The monomer–dimer gas on a three-dimensional net with coordination 5 and 6

The infinite net has sites A, B, C and D in each cell (r₁,r₂,r₃). The bonds are A–B, A–C, A–C(0,1,0), A–C(0,0,−1), A–C(0,1,−1), A–D(1,0,−1), B–C(−1,1,0), B–D, B–D(0,1,0), B–D(0,0,−1), C–D and their translates, where a bare letter means cell 0. Dimers cover bonds, no two sharing a site, with activity z = 1. Bound the pressure p = lim (ln Z)/N per site.

Bounds are rounded outwards (lower ones down, upper ones up). Gaps and percentages come from the printed numbers.

By Heilmann–Lieb the matching polynomial's roots are real, with squares x ≤ 4(6 − 1) = 20. So p is the mean of g(x) = ½ ln(1 + x), whose derivatives alternate in sign. By Godsil, ⟨xᵏ⟩ counts closed walks of length 2k on the tree of self-avoiding paths.

From A or C, the paths of 1, 2, … steps number 6, 28, 126, 548, 2418, and the closed walks of 2, 4, … steps 6, 6² + 2×4 + 4×5 = 64, 6³ + 2×6×28 + 2×4² + 4×5² + 126 = 810, then 11142 and 161066.
From B or D, the paths of 1, 2, … steps number 5, 22, 102, 458, 2038, and the closed walks of 2, 4, … steps 5, 5² + 2×5 + 3×4 = 47, 5³ + 2×5×22 + 2×5² + 3×4² + 102 = 545, then 7049 and 97485.
With eight rings of 4 bonds per cell, the mean first departs from that on the tree of all non-reversing paths at k = 4: 18223/2 − 8×8/4 = 18191/2.

For k = 0, 1, …, the moments mₖ = ⟨xᵏ⟩ begin 1, 11/2, 111/2, 1355/2, 18191/2, 258551/2, 3816813/2, 57884271/2. The means of (20 − x)xᵏ begin 29/2, 109/2, 865/2, 8909/2, 105269/2, 1354207/2.

A Gauss, Radau or Lobatto rule replaces the spectrum by a few weighted nodes with the same moments up to order K, fixing none, one or both ends of x's range as nodes. The others are the roots of a polynomial that is orthogonal under the weight which vanishes at those ends. The rule integrates a Hermite interpolant of g, whose remainder has one sign, so rules with a node at 0 give lower bounds and the others upper bounds.
K = 1: Lobatto gives (29/40) g(0) + (11/40) g(20), so p ≥ 0.418.
   Gauss gives g(11/2), so p ≤ 0.936.
K = 2: Radau gives (101/222) g(0) + (121/222) g(111/11), so p ≥ 0.655.
   Radau gives (841/942) g(109/29) + (101/942) g(20) ≈ 0.6964 + 0.1632, so p ≤ 0.860.
K = 3: Lobatto gives 0.3816 g(0) + 0.5693 g(865/109) + (323/6575) g(20) ≈ 0 + 0.623 + 0.075, so p ≥ 0.698.
   Gauss, from the roots of 101x² − 1489x + 2584, gives 0.6745 g(2.009) + 0.3255 g(12.73) ≈ 0.372 + 0.426, so p ≤ 0.798.
K = 4: Radau, from the roots of 323x² − 6212x + 22897, gives 0.2908 g(0) + 0.4967 g(4.971) + 0.2125 g(14.26) ≈ 0 + 0.4438 + 0.2896, so p ≥ 0.733.
   Radau, from the roots of 3301x² − 41019x + 55714, gives 0.59995 g(1.5521) + 0.37609 g(10.874) + 0.023959 g(20) ≈ 0.2811 + 0.4653 + 0.0365, so p ≤ 0.783.
K = 5: Lobatto, from the roots of 55714x² − 942009x + 2921851, gives 0.2588 g(0) + 0.4683 g(4.092) + 0.2608 g(12.82) + 0.01205 g(20) ≈ 0 + 0.381 + 0.342 + 0.018, so p ≥ 0.741.
   Gauss, from the roots of 26630x³ − 632143x² + 3656717x − 3069832, gives 0.4852 g(1.008) + 0.3667 g(7.524) + 0.1481 g(15.21) ≈ 0.1691 + 0.3929 + 0.2063, so p ≤ 0.769.
K = 6: Radau, from the roots of 767458x³ − 21615557x² + 170728063x − 329323976, gives 0.2126 g(0) + 0.4015 g(2.858) + 0.2768 g(9.493) + 0.1091 g(15.81) ≈ 0 + 0.271 + 0.325 + 0.154, so p ≥ 0.750.
   Radau, from the roots of 5041218x³ − 108094037x² + 548412063x − 385785656, gives 0.44304 g(0.8358) + 0.36284 g(6.483) + 0.18804 g(14.12) + 0.0060833 g(20) ≈ 0.1346 + 0.3651 + 0.2554 + 0.0093, so p ≤ 0.765.

Gaps are relative to the last row's midpoint, p ≈ 0.757, and K = 9 is skipped.
K | p ≥ | p ≤ | gap/p
6 | 0.750 | 0.765 | 2.0%
7 | 0.7524 | 0.7603 | 1.0%
8 | 0.7548 | 0.7592 | 0.58%
10 | 0.7561 | 0.7576 | 0.20%
11 | 0.75637 | 0.75718 | 0.11%
These rules and 11 exact moments took 2 s. The Mayer series begins 11/4 − 111/8 + 1355/12 − 18191/16 ≈ −1035, with growing terms. Over a range of z, K = 8 gives:
z | p ≥ | p ≤
1/4 | 0.363976 | 0.364048
1/2 | 0.54068 | 0.54144
1 | 0.7548 | 0.7592
2 | 0.998 | 1.014
4 | 1.261 | 1.299
10 | 1.625 | 1.712

The covered share of the sites is ρ = ⟨zx/(1 + zx)⟩. Its derivatives in x alternate too, and the rules without the top node are Padé approximants. These are the first few.
ρ ≤ 11z/(2 + 11z) ≤ 0.8462
ρ ≥ 121z/(22 + 222z) ≥ 0.4959
ρ ≤ (1111z + 5168z²)/(202 + 2978z + 5168z²) ≤ 0.7522
ρ ≥ (3553z + 32479z²)/(646 + 12424z + 45794z²) ≥ 0.6121
ρ ≤ (292930z + 3997643z² + 6139664z³)/(53260 + 1264286z + 7313434z² + 6139664z³) ≤ 0.7062
K = 11 gives 0.6706 ≤ ρ ≤ 0.6753. The Bethe approximation, which ignores rings, gives p ≈ 0.75599, and that lies 0.050% of p below the lower bound.